Density-matrix bounds for the ketene radical cation (H₂CCO⁺) as the C1–C2 bond stretches, (9e, 9o)

The model geometry is planar C2v, with these bond lengths in Å: C1–C2 1.38; C2–O 1.12; C1–H1, C1–H2 1.09. Angles: C1–C2–O 180°, H1–C1–C2 119°. From there C1–C2 is set to r = 1.2, 1.38, 1.7, 2, 2.3, 2.8 and 3.4 Å, the pieces moving rigidly. At each point H is the Coulomb Hamiltonian of 9 electrons in the 9 natural orbitals of a ²B₁ CASSCF/cc-pVDZ solution, with 6 inner orbitals (5 a₁, 1 b₂) kept full. This finite model is defined by its integrals in double precision, and its lower bounds say nothing about the continuum.

Orbitals at 1.38 Å (C2v labels; main atomic weights):
1 (a₁): σ(C1–C2); C2 2s 39%, C1 2p 34%
2 (a₁): σ(C2–O); O 2p 59%, C2 2p 30%
3 (b₁): π(C2–O); O 2p 63%, C2 2p 34%
4 (b₂): in-plane π(C2–O); O 2p 68%, C2 2p 30%
5 (b₁): mixed π; C1 2p 77%, O 2p 13%
6 (b₂): in-plane π*(C2–O); C2 2p 62%, O 2p 29%
7 (b₁): π*(C1–C2, C2–O); C2 2p 54%, O 2p 22%
8 (a₁): σ*(C1–C2, C2–O); C2 2s 49%, O 2p 15%, O 2s 10%
9 (a₁): σ*(C1–C2, C2–O); C2 2p 36%, C1 2p 24%, C1 2s 17%

E(r) is H's lowest doublet eigenvalue, in millihartree (mEh) from −151.428 hartree. The correlation energy will mean its depth below Φ, the high-spin determinant of these orbitals with most weight in that state. How do the lower bounds hold up along this path, and what do they prove about its shape?

Energy bounds are rounded outwards (lower ones down, upper ones up). The gaps and percentages that follow come from the printed numbers.

⟨H⟩ is linear in the one- and two-electron density matrices (the moments), so its minimum under conditions that every state obeys is a lower bound, here certified in interval arithmetic. The minimizing moments are called the optimum. With annihilators a, occupations n = a†a and their total N, ⟨B†B⟩ ≥ 0 for any linear combination B of monomials aa (D), a†a† (Q) or a†a (G). For aaa (T1) or a†aa (T2), the three-electron terms cancel in ⟨B†B + BB†⟩ ≥ 0. With S_z = S = 1/2, the sum rules are ⟨X(N↑ − 5)⟩ = ⟨X(N↓ − 4)⟩ = ⟨XS₊⟩ = 0 for X = 1 or a†a.

Full CI gives the trial state Ψ (²B₁), which is numerically exact, so the gaps below are the lower bounds' own slack.
r | natural occupations | weight of Φ | correlation energy | E ≤
1.2 Å | 1.99 1.98 1.95 1.95 1.01 0.05 0.04 0.02 0.01 | 0.93 | 155 | −108.887
1.38 Å | 1.98 1.98 1.95 1.95 1.00 0.05 0.05 0.02 0.01 | 0.93 | 161 | −161.036
1.7 Å | 1.98 1.97 1.95 1.94 1.00 0.06 0.06 0.04 0.02 | 0.92 | 169 | −132.242
2 Å | 1.98 1.95 1.94 1.94 1.00 0.06 0.06 0.05 0.02 | 0.91 | 172 | −83.639
2.3 Å | 1.98 1.95 1.94 1.94 1.00 0.06 0.06 0.06 0.02 | 0.91 | 170 | −43.638
2.8 Å | 1.98 1.96 1.95 1.95 1.00 0.05 0.05 0.03 0.02 | 0.92 | 159 | 0.517
3.4 Å | 1.98 1.98 1.95 1.95 1.00 0.05 0.05 0.02 0.01 | 0.93 | 148 | 24.803

Lower bounds, with each gap as a share of the correlation energy:
r | DQ | DQG | DQG+T1 | DQG+T1+T2
1.2 Å | −903 (512%) | −126.20 (11%) | −116.27 (4.8%) | −109.737 (0.55%)
1.38 Å | −1076 (568%) | −179.68 (12%) | −168.91 (4.9%) | −162.022 (0.61%)
1.7 Å | −1316 (700%) | −153.0 (12%) | −140.88 (5.1%) | −133.383 (0.68%)
2 Å | −1422 (778%) | −105.3 (13%) | −92.37 (5.1%) | −84.796 (0.67%)
2.3 Å | −1431 (816%) | −65.8 (13%) | −51.98 (4.9%) | −44.748 (0.65%)
2.8 Å | −1274 (802%) | −19.18 (12%) | −6.41 (4.4%) | −0.417 (0.59%)
3.4 Å | −948 (657%) | 10.88 (9.4%) | 18.88 (4.0%) | 24.041 (0.51%)
mean seconds | 0.6 | 1.1 | 2.3 | 20

Next is the DQG optimum, uncertified. An eigenvalue is the least value of a condition's mean square over B with coefficients of norm 1 (– if above −10⁻⁵).
r | DQG gap | largest difference from Ψ's occupations | T1 eigenvalue | T2 eigenvalue | gap closed by T1
1.2 Å | 17.313 | 0.011 | −0.0061 | −0.0092 | 57%
1.38 Å | 18.644 | 0.012 | −0.0083 | −0.011 | 58%
1.7 Å | 20.758 | 0.014 | −0.012 | −0.016 | 58%
2 Å | 21.661 | 0.015 | −0.013 | −0.019 | 60%
2.3 Å | 22.162 | 0.022 | −0.013 | −0.020 | 62%
2.8 Å | 19.697 | 0.017 | −0.012 | −0.017 | 65%
3.4 Å | 13.923 | 0.0086 | −0.0079 | −0.013 | 57%

At 1.38 Å, Ψ has the leading weights |222210000⟩ 0.927, |222012000⟩ 0.012, |221111100⟩ 0.012 (digits are occupations of that point's natural orbitals, in order). The DQG optimum violates T1, for example on orbitals 2 [σ(C2–O)] and 8, 9 [σ*(C1–C2, C2–O)]. For B = a₉↓a₈↓a₂↓ (braces are anticommutators), {B†, B} = n₂↓n₈↓n₉↓ + (1−n₂↓)(1−n₈↓)(1−n₉↓) = 1 − n₂↓ − n₈↓ − n₉↓ + n₂↓n₈↓ + n₂↓n₉↓ + n₈↓n₉↓ has the mean 0.0007 in Ψ, but −0.0017 in that optimum. Alone, this inequality gives E ≥ −179.60, closing 0.4% of the gap.

That optimum also violates T2, for example on orbitals 1 [σ(C1–C2)], 4 [in-plane π(C2–O)], 6 [in-plane π*(C2–O)] and 8 [σ*(C1–C2, C2–O)]. Take B₁ = a†₄↑a₆↓a₁↓ and B₂ = a†₁↑a₈↓a₁↓.
rounded mean of | Ψ | DQG
{B₁†, B₁} = n₁↓(1−n₄↑)n₆↓ + (1−n₁↓)n₄↑(1−n₆↓) = n₄↑ − n₁↓n₄↑ + n₁↓n₆↓ − n₄↑n₆↓ | 0.0213 | 0.0160
{B₂†, B₂} = (1−n₁↑)n₁↓n₈↓ + n₁↑(1−n₁↓)(1−n₈↓) | 0.0035 | −0.0004
{B₁†, B₂} = −[n₁↓ + (1−n₁↓)]a†₁↑a†₆↓a₈↓a₄↑ = −a†₁↑a†₆↓a₈↓a₄↑ | 0.0032 | 0.0061
The last column's −0.0004 for B₂ is already impossible, and the cross term makes it worse. For B = B₁ − 2B₂, ⟨B†B + BB†⟩ = 0.0160 − 4×0.0004 − 4×0.0061 = −0.0100, against 0.0225 in Ψ. Alone, this 2×2 block gives E ≥ −179.64, closing 0.2% of the gap.

At 2.3 Å, where the DQG gap is largest in mEh, Ψ has the leading weights |222210000⟩ 0.908, |222010020⟩ 0.020, |211211100⟩ 0.016. The DQG optimum violates T1, for example on orbitals 4 [σ(C1–C2)], 5 [C1 2pπ] and 8 [σ*(C1–C2)]. Take B₁ = a₅↑a₄↓a₄↑ and B₂ = a₈↓a₈↑a₅↑.
rounded mean of | Ψ | DQG
{B₁†, B₁} = n₄↑n₄↓n₅↑ + (1−n₄↑)(1−n₄↓)(1−n₅↑) = 1 − n₄↑ − n₄↓ − n₅↑ + n₄↑n₄↓ + n₄↑n₅↑ + n₄↓n₅↑ | 0.965 | 0.966
{B₂†, B₂} = n₅↑n₈↑n₈↓ + (1−n₅↑)(1−n₈↑)(1−n₈↓) | 0.022 | 0.019
{B₁†, B₂} = [n₅↑ + (1−n₅↑)]a†₄↑a†₄↓a₈↓a₈↑ = a†₄↑a†₄↓a₈↓a₈↑ | −0.143 | −0.154
In the last column the cross term's size exceeds the Cauchy–Schwarz limit √(0.966×0.019) = 0.135. For B = B₁ + 5B₂, ⟨B†B + BB†⟩ = 0.966 + 25×0.019 − 10×0.154 = −0.099, against 0.085 in Ψ. Alone, this 2×2 block gives E ≥ −65.6, closing 0.9% of the gap.

That optimum also violates T2, for example on orbitals 5 [C1 2pπ] and 6 [in-plane π*(C2–O)]. For B = a†₆↑a₅↓a₅↑, {B†, B} = n₅↑n₅↓(1−n₆↑) + (1−n₅↑)(1−n₅↓)n₆↑ = n₆↑ + n₅↑n₅↓ − n₅↑n₆↑ − n₅↓n₆↑ has the rounded mean 0.000 in Ψ, but −0.003 in that optimum. Alone, this inequality gains next to nothing.

At 3.4 Å, Ψ has the leading weights |222210000⟩ 0.935, |221111100⟩ 0.015, |222012000⟩ 0.011. The DQG optimum violates T1, for example on orbitals 2 [on C2], 4 [in-plane π(C2–O)], 6 [in-plane π*(C2–O)], 8 [σ*(C2–O)] and 9 [outer C2 s]. Take B₁ = a₉↑a₈↓a₄↑ and B₂ = a₉↑a₆↑a₂↓.
rounded mean of | Ψ | DQG
{B₁†, B₁} = n₄↑n₈↓n₉↑ + (1−n₄↑)(1−n₈↓)(1−n₉↑) = 1 − n₄↑ − n₈↓ − n₉↑ + n₄↑n₈↓ + n₄↑n₉↑ + n₈↓n₉↑ | 0.0221 | 0.0244
{B₂†, B₂} = n₂↓n₆↑n₉↑ + (1−n₂↓)(1−n₆↑)(1−n₉↑) | 0.0050 | 0.0012
{B₁†, B₂} = [n₉↑ + (1−n₉↑)]a†₄↑a†₈↓a₆↑a₂↓ = a†₄↑a†₈↓a₆↑a₂↓ | −0.0075 | −0.0099
In the last column the cross term's size exceeds the Cauchy–Schwarz limit √(0.0244×0.0012) = 0.0054. For B = B₁ + 2B₂, ⟨B†B + BB†⟩ = 0.0244 + 4×0.0012 − 4×0.0099 = −0.0104, against 0.0121 in Ψ. Alone, this 2×2 block gains next to nothing.

One point's lower bound and another's upper bound enclose E(3.4 Å) − E(1.38 Å), which the trial energies put at 185.839.
conditions | at least | at most | width over that
DQG | 10.88 − (−161.036) = 171.916 | 24.803 − (−179.68) = 204.483 | 18%
DQG+T1 | 18.88 − (−161.036) = 179.916 | 24.803 − (−168.91) = 193.713 | 7.4%
DQG+T1+T2 | 24.041 − (−161.036) = 185.077 | 24.803 − (−162.022) = 186.825 | 0.94%
DQG proves that 1.38 Å is the lowest of these points in this orbital space, whereas DQ cannot rule out 1.2 Å, 1.7 Å, 2 Å, 2.3 Å, 2.8 Å or 3.4 Å.